Two-sided bounds on the ionization energies of phosphine

Phosphine, PH₃, has three equal bonds from P, spaced evenly about the z axis at the polar angle ∠HPz, one of them in the yz plane. It has P–H = 1.43 Å and ∠HPz = 57°. Ĥ is the Coulomb Hamiltonian of 8 electrons (10 more are frozen) in 8 orbitals: 4a₁² 2e⁴ 5a₁² of Hartree–Fock (RHF) in cc-pVDZ, and the span of their 4 most occupied MP2 natural virtuals. Its rounded integrals define a finite-basis problem, not the continuum one. Energies are in eV, with totals counted from E(RHF) = −342.470 Eh. The Fock levels are 4a₁ −23.20 (63% on P), 2e −14.02 (59% on H), 5a₁ −10.54 (86% on P), 3e 8.63 (60% on P), 6a₁ 14.11 and 7a₁ 17.15. Percentages are uncertified weights of orbitals on sets of like atoms and, below, of vectors in excitations i → a of the RHF determinant (only the largest are listed).

ψ is the lowest of 924 ¹A′ states (in Cs). Bound the vertical ionization energies I₁ ≤ I₂ ≤ …, counted within each symmetry, to ²A′ and ²A″ states of PH₃⁺ in the same orbitals, with trial spaces of up to n + 1 holes and n particles (1h, 2h1p, …) and sharp floors under higher levels. Bounds are rounded outwards. Widths are taken from the printed bounds; other table entries, intermediate steps and diagnostics use unrounded values.

As exceptions, the intervals for I + ε and comparisons between bounds come from the printed numbers. In the tables, the Ritz value θ₁ is an upper bound, and so is rounded up.

A converged Temple bound fixes ψ's energy at −1.6204. Counted from there, Ritz values θ_j are upper bounds on I_j. Let W be the Gram matrix of their residuals, with W₁₁ = σ₁². Let β_m be level m + 1, rounded down after an untimed diagonalization and proved by a Cholesky factorization, so that I_(m+1) ≥ β_m. If θ_m < β_m, the eigenvalues of the m×m matrix θ_j δ_jk − W_jk/√((β_m − θ_j)(β_m − θ_k)) are lower bounds on I₁ to I_m (Lehmann; Temple for m = 1).

²A′ has 1204 states, beginning with 93% 5a₁ hole, 92% 2e hole, 47% 4a₁ hole and 82% 5a₁² → 3e, and β₁ = 13.49, β₂ = 19.87 and β₃ = 20.68. The bare 5a₁ hole has θ = 10.539 + 1.620, and 38% of its variance is from 2h1p terms; its largest part is 18% 2e² 5a₁ → 3e². At 3h2p, θ₁ = 10.176, θ₂ = 13.578, W₁₁ = 4.461, W₂₂ = 4.589 and |W₁₂| = 0. Temple gives I₁ ≥ 10.176 − 4.461/(13.49 − 10.176) ≈ 8.82. For m = 2 the diagonal is 10.176 − 4.461/9.694 = 9.72 and 13.578 − 4.589/6.292 = 12.85, so I₁ ≥ 9.71 and I₂ ≥ 12.84.
space | size | ms | θ₁ | σ₁ | I₁ ≥ (m = 1) | I₁ ≥ (m = 2) | I₁ ≥ (m = 3) | I₂ without β₁ | I₃ without β₂
1h | 3 | 7 | 12.16 | 7.92 | −35.05 | 0.54 | – | [4.01, 15.64] | ≤ 24.83
2h1p | 39 | 7 | 11.16 | 6.16 | −5.09 | 5.88 | – | [6.80, 14.77] | ≤ 21.23
3h2p | 215 | 10 | 10.18 | 2.11 | 8.82 | 9.71 | −22.93 | [12.84, 13.58] | [12.93, 20.31]
4h3p | 602 | 47 | 10.12 | 1.12 | 9.74 | 9.98 | 9.99 | [13.29, 13.52] | [17.68, 19.91]
5h4p | 989 | 170 | 10.1009 | 0.240 | 10.0838 | 10.0949 | 10.0954 | [13.4877, 13.4956] | [19.49, 19.88]
6h5p | 1165 | 280 | 10.1004 | 0.0837 | 10.0982 | 10.0996 | 10.0996 | [13.4936, 13.4950] | [19.863, 19.874]
At 1h, m = 2 is 4.1 times as tight as Temple. At 3h2p, m = 3 is 24 times looser than Temple.

²A″ has 1148 states, beginning with 92% 2e hole, 82% 5a₁² → 3e, 85% 2e 5a₁ → 3e and 80% 2e 5a₁ → 3e, and β₁ = 20.68, β₂ = 22.35 and β₃ = 22.86. The bare 2e hole has θ = 14.019 + 1.620, and 29% of its variance is from 2h1p terms; its largest part is 12% 2e² 5a₁ → 3e 7a₁. At 2h1p, Temple gives I₁ ≥ 14.761 − 6.735²/(20.68 − 14.761) ≈ 7.09.
space | size | ms | θ₁ | σ₁ | I₁ ≥ (m = 1) | I₁ ≥ (m = 2) | I₁ ≥ (m = 3)
1h | 1 | 2 | 15.64 | 7.99 | 2.97 | – | –
2h1p | 29 | 6 | 14.77 | 6.73 | 7.09 | −2087 | –
3h2p | 197 | 10 | 13.58 | 2.14 | 12.93 | 1.94 | −517
4h3p | 574 | 41 | 13.52 | 1.26 | 13.29 | 13.33 | 13.34
5h4p | 951 | 150 | 13.4956 | 0.236 | 13.4877 | 13.4892 | 13.4895
6h5p | 1119 | 220 | 13.4950 | 0.0984 | 13.4936 | 13.4938 | 13.4939
At 5h4p, m = 3 is 1.3 times as tight as Temple. At 3h2p, m = 3 is 820 times looser than Temple.

The best bounds, including those from β, compare with Koopmans' theorem (ε is the Fock level, as rounded) as follows, for the distinct tabulated levels enclosed to within 2 eV:
state | largest part | I | width/I | Koopmans' −ε | I + ε
1 ²A′ | 93% 5a₁ hole | [10.0996, 10.1004] | 0.0079% | 10.54 | [−0.4404, −0.4396]
2 ²A′ | 92% 2e hole | [13.4936, 13.4950] | 0.010% | 14.02 | [−0.5264, −0.5250]
3 ²A′ | 47% 4a₁ hole | [19.87, 19.874] | 0.020% | – | –